Is the CCSD density matrix that of any state? NaO⁻ at 3.3 Å, (8e, 8o)

The bond is stretched from 1.94 to 3.3 Å. H is the Coulomb Hamiltonian of 8 electrons in the 8 natural orbitals of a ¹A₁ CASSCF/cc-pVDZ solution, with 6 inner orbitals (4 a₁, 1 b₁, 1 b₂) kept full. This finite model is defined by its integrals in double precision, and its lower bounds say nothing about the continuum.

Orbitals (C2v labels; main atomic weights; outer means beyond the valence shells):
1 (a₁): O 2sσ
2 (b₁), 3 (b₂): O 2pπ
4 (a₁): σ; Na 3s 48%, O 2p 45%
5 (a₁): σ*; O 2p 53%, Na 3s 34%
6 (b₁), 7 (b₂): outer O pπ
8 (a₁): outer O sσ

The determinant Φ with occupations |22220000⟩ lies at −236.4691 hartree. E is H's lowest singlet eigenvalue, in millihartree (mEh) from there, and −E will be called the correlation energy. Which positivity conditions do the CCSD moments break, and does that take the CCSD energy below E?

Energy bounds are rounded outwards (lower ones down, upper ones up), and the Hartree–Fock, MP2, CCSD and CCSD(T) energies towards E. The bounds' gaps, and the percentages that follow, come from the printed numbers.

⟨H⟩ is linear in the one- and two-electron density matrices (the moments), so its minimum under conditions that every state obeys is a lower bound, here certified in interval arithmetic. The minimizing moments are called the optimum. With annihilators a, occupations n = a†a and their total N, ⟨B†B⟩ ≥ 0 for any linear combination B of monomials aa (D), a†a† (Q) or a†a (G). For aaa (T1) or a†aa (T2), the three-electron terms cancel in ⟨B†B + BB†⟩ ≥ 0. The moments are spin-invariant, and obey the sum rules ⟨X(N − 8)⟩ = ⟨XS_z⟩ = 0 for X = 1 or a†a.

Full CI (492 ¹A₁ functions) gives a state Ψ with the leading weights |22220000⟩ 0.595, |22202000⟩ 0.376, |21120110⟩ 0.0043, |21102110⟩ 0.0031, |20220200⟩ 0.0026, |22020020⟩ 0.0026. Another singlet lies only about 18 mEh higher, so an optimum may resemble a mixture of states more than Ψ. Ψ proves E ≤ −225.679 and is numerically exact, so a lower bound's gap to that is its own slack. MP2, CCSD (iterated from the CISD amplitudes) and CCSD(T) are floating-point values for the same H, on the restricted Hartree–Fock solution that Φ relaxes to. Its HOMO–LUMO gap is 0.15 hartree. In mEh from Φ, it lies at −19.179, MP2 at −193.947, CCSD at −218.852 and CCSD(T) at −265.399.

The CCSD moments are symmetrized matrix elements between its left (Λ) and right states. They obey the sum rules and give its energy, but since the two states differ, squares need not be positive. Like the optima, they are uncertified. In this selection, n with no arrow counts both spins, and S is an orbital's spin.
rounded mean of | Ψ | CCSD | DQG+T1+T2 | DQG
n₁ | 1.990 | 1.991 | 1.990 | 1.985
n₂, n₃ | 1.978 | 1.980 | 1.976 | 1.904
n₄ | 1.224 | 1.171 | 1.224 | 1.296
n₅ | 0.776 | 0.828 | 0.777 | 0.842
n₆, n₇ | 0.022 | 0.021 | 0.022 | 0.026
n₈ | 0.011 | 0.010 | 0.012 | 0.016
a†₅↑a†₅↓a₄↓a₄↑ | −0.485 | −0.493 | −0.484 | −0.416
a†₆↑a†₆↓a₂↓a₂↑ | −0.067 | −0.066 | −0.067 | −0.073
a†₈↑a†₈↓a₁↓a₁↑ | −0.026 | −0.026 | −0.026 | −0.017
S₂·S₆ | −0.007 | −0.007 | −0.007 | −0.006

An eigenvalue is the least value of a condition's mean square over B with coefficients of norm 1. For the CCSD moments:
condition | eigenvalue | its operator B
D | −0.0086 | 0.54 a₅↓a₄↑ − 0.54 a₅↑a₄↓ − 0.46 a₄↓a₄↑ − 0.44 a₅↓a₅↑ + …
Q | −0.0083 | 0.53 a†₄↑a†₅↓ − 0.53 a†₄↓a†₅↑ + 0.45 a†₅↑a†₅↓ + 0.43 a†₄↑a†₄↓ − 0.14 a†₂↑a†₂↓ + …
G | −0.013 | 0.41 a†₄↑a₅↑ + 0.41 a†₄↓a₅↓ + 0.35 a†₅↑a₄↑ + 0.35 a†₅↓a₄↓ − 0.29 a†₂↑a₆↑ + …
T1 | −0.0093 | 0.56 a₅↑a₄↓a₂↑ − 0.53 a₅↓a₄↑a₂↑ + 0.36 a₄↓a₄↑a₂↑ + 0.31 a₅↓a₅↑a₂↑ + 0.29 a₆↑a₄↓a₄↑ + …
T2 | −0.016 | 0.58 a†₄↓a₅↓a₅↑ − 0.47 n₅↓a₄↑ − 0.40 n₅↑a₄↑ + 0.35 n₄↓a₄↑ − 0.15 n₆↓a₄↑ + …

CCSD violates D, for example on orbitals 4 [σ] and 5 [σ*]. Take B₁ = a₄↓a₄↑ and B₂ = a₅↓a₅↑.
rounded mean of | Ψ | CCSD
B₁†B₁ = n₄↑n₄↓ | 0.6106 | 0.5831
B₂†B₂ = n₅↑n₅↓ | 0.3869 | 0.4121
B₁†B₂ = a†₄↑a†₄↓a₅↓a₅↑ | −0.4854 | −0.4930
In the last column the cross term's size exceeds the Cauchy–Schwarz limit √(0.5831×0.4121) = 0.4902. For B = 4B₁ + 5B₂, ⟨B†B⟩ = 16×0.5831 + 25×0.4121 − 40×0.4930 = −0.0879, against 0.0261 in Ψ.

CCSD violates Q, for example on orbitals 4 [σ] and 5 [σ*]. Take B₁ = a†₅↑a†₅↓ and B₂ = a†₄↑a†₄↓.
rounded mean of | Ψ | CCSD
B₁†B₁ = (1−n₅↑)(1−n₅↓) = 1 − n₅↑ − n₅↓ + n₅↑n₅↓ | 0.6107 | 0.5839
B₂†B₂ = (1−n₄↑)(1−n₄↓) = 1 − n₄↑ − n₄↓ + n₄↑n₄↓ | 0.3870 | 0.4125
B₁†B₂ = a₅↓a₅↑a†₄↑a†₄↓ = a†₄↑a†₄↓a₅↓a₅↑ | −0.4854 | −0.4930
In the last column the cross term's size exceeds the Cauchy–Schwarz limit √(0.5839×0.4125) = 0.4908. For B = 4B₁ + 5B₂, ⟨B†B⟩ = 16×0.5839 + 25×0.4125 − 40×0.4930 = −0.0651, against 0.0302 in Ψ.

CCSD violates G, for example on orbitals 4 [σ] and 5 [σ*]. Take B₁ = n₄↑, B₂ = a†₅↓a₄↓ and B₃ = a†₄↑a₅↑.
rounded mean of | Ψ | CCSD
B₁†B₁ = n₄↑ | 0.6118 | 0.5853
B₂†B₂ = n₄↓(1−n₅↓) = n₄↓ − n₄↓n₅↓ | 0.6110 | 0.5852
B₃†B₃ = (1−n₄↑)n₅↑ = n₅↑ − n₄↑n₅↑ | 0.3873 | 0.4140
B₁†B₂ = n₄↑a†₅↓a₄↓ | 0.0029 | 0.0473
B₁†B₃ = a†₄↑a₄↑a†₄↑a₅↑ = a†₄↑a₅↑ | 0.0000 | 0.0118
B₂†B₃ = a†₄↓a₅↓a†₄↑a₅↑ = a†₄↑a†₄↓a₅↓a₅↑ | −0.4854 | −0.4930
For B = B₁ − 6B₂ − 7B₃, the last column gives ⟨B†B⟩ = 0.5853 + 36×0.5852 + 49×0.4140 − 12×0.0473 − 14×0.0118 − 84×0.4930 = −0.2063, against 0.7771 in Ψ.

CCSD violates T1, for example on orbitals 1 [O 2sσ], 4 [σ] and 5 [σ*]. Take B₁ = a₄↓a₄↑a₁↑ and B₂ = a₅↓a₄↑a₁↑ (braces are anticommutators).
rounded mean of | Ψ | CCSD
{B₁†, B₁} = n₁↑n₄↑n₄↓ + (1−n₁↑)(1−n₄↑)(1−n₄↓) = 1 − n₁↑ − n₄↑ − n₄↓ + n₁↑n₄↑ + n₁↑n₄↓ + n₄↑n₄↓ | 0.6097 | 0.5783
{B₂†, B₂} = n₁↑n₄↑n₅↓ + (1−n₁↑)(1−n₄↑)(1−n₅↓) | 0.0008 | 0.0011
{B₁†, B₂} = [n₁↑n₄↑ − (1−n₁↑)(1−n₄↑)]a†₄↓a₅↓ = −(1 − n₁↑ − n₄↑)a†₄↓a₅↓ | 0.0028 | 0.0473
In the last column the cross term's size exceeds the Cauchy–Schwarz limit √(0.5783×0.0011) = 0.0252. For B = B₁ − 9B₂, ⟨B†B + BB†⟩ = 0.5783 + 81×0.0011 − 18×0.0473 = −0.1840, against 0.6241 in Ψ.

CCSD violates T2, for example on orbitals 4 [σ] and 5 [σ*]. Take B₁ = a†₅↓a₄↓a₄↑ and B₂ = a†₅↓a₅↑a₄↓.
rounded mean of | Ψ | CCSD
{B₁†, B₁} = n₄↑n₄↓(1−n₅↓) + (1−n₄↑)(1−n₄↓)n₅↓ = n₅↓ + n₄↑n₄↓ − n₄↑n₅↓ − n₄↓n₅↓ | 0.997 | 0.996
{B₂†, B₂} = n₄↓n₅↑(1−n₅↓) + (1−n₄↓)(1−n₅↑)n₅↓ | 0.001 | 0.003
{B₁†, B₂} = −[n₄↓(1−n₅↓) − (1−n₄↓)n₅↓]a†₄↑a₅↑ = −(n₄↓ − n₅↓)a†₄↑a₅↑ | −0.005 | −0.083
In the last column the cross term's size exceeds the Cauchy–Schwarz limit √(0.996×0.003) = 0.055. For B = B₁ + 9B₂, ⟨B†B + BB†⟩ = 0.996 + 81×0.003 − 18×0.083 = −0.255, against 0.988 in Ψ.

The lower bounds L are:
conditions | L | gap over −E | seconds
DQ | −1119.747 | 396% | 0.1
DQG | −239.306 | 6.0% | 0.2
DQG+T1 | −232.344 | 3.0% | 0.6
DQG+T1+T2 | −226.097 | 0.19% | 3.8
Each comes with an identity ⟨H⟩ − L = a sum of squares, which holds for any moments that obey the sum rules. Split by condition, the certificates found give, in mEh:
certificate | moments | D | Q | G | T1 | T2 | rounding | ⟨H⟩ − L
DQ | Ψ | 421.291 | 472.775 | – | – | – | 0.002 | 894.068
DQ | CCSD | 425.223 | 475.671 | – | – | – | 0.001 | 900.895
DQG | Ψ | 3.690 | 1.592 | 8.343 | – | – | 0.002 | 13.627
DQG | CCSD | 3.688 | 2.023 | 14.742 | – | – | 0.001 | 20.454
DQG+T1 | Ψ | 0.453 | 0.813 | 2.093 | 3.305 | – | 0.001 | 6.665
DQG+T1 | CCSD | 0.490 | 0.738 | 7.841 | 4.424 | – | −0.001 | 13.492
DQG+T1+T2 | Ψ | 0.000 | 0.032 | 0.127 | 0.074 | 0.185 | 0.000 | 0.418
DQG+T1+T2 | CCSD | 0.002 | 0.316 | 2.135 | 0.201 | 4.591 | 0.000 | 7.245

CCSD is at least 6.827 mEh above E (about 3.0% of −E), although no state has its moments. DQG already shows that CCSD(T) is below E, and DQG+T1+T2 puts it at least 39.302 mEh below (about 17% of −E). MP2 is at least 31.732 mEh above E (about 14% of −E).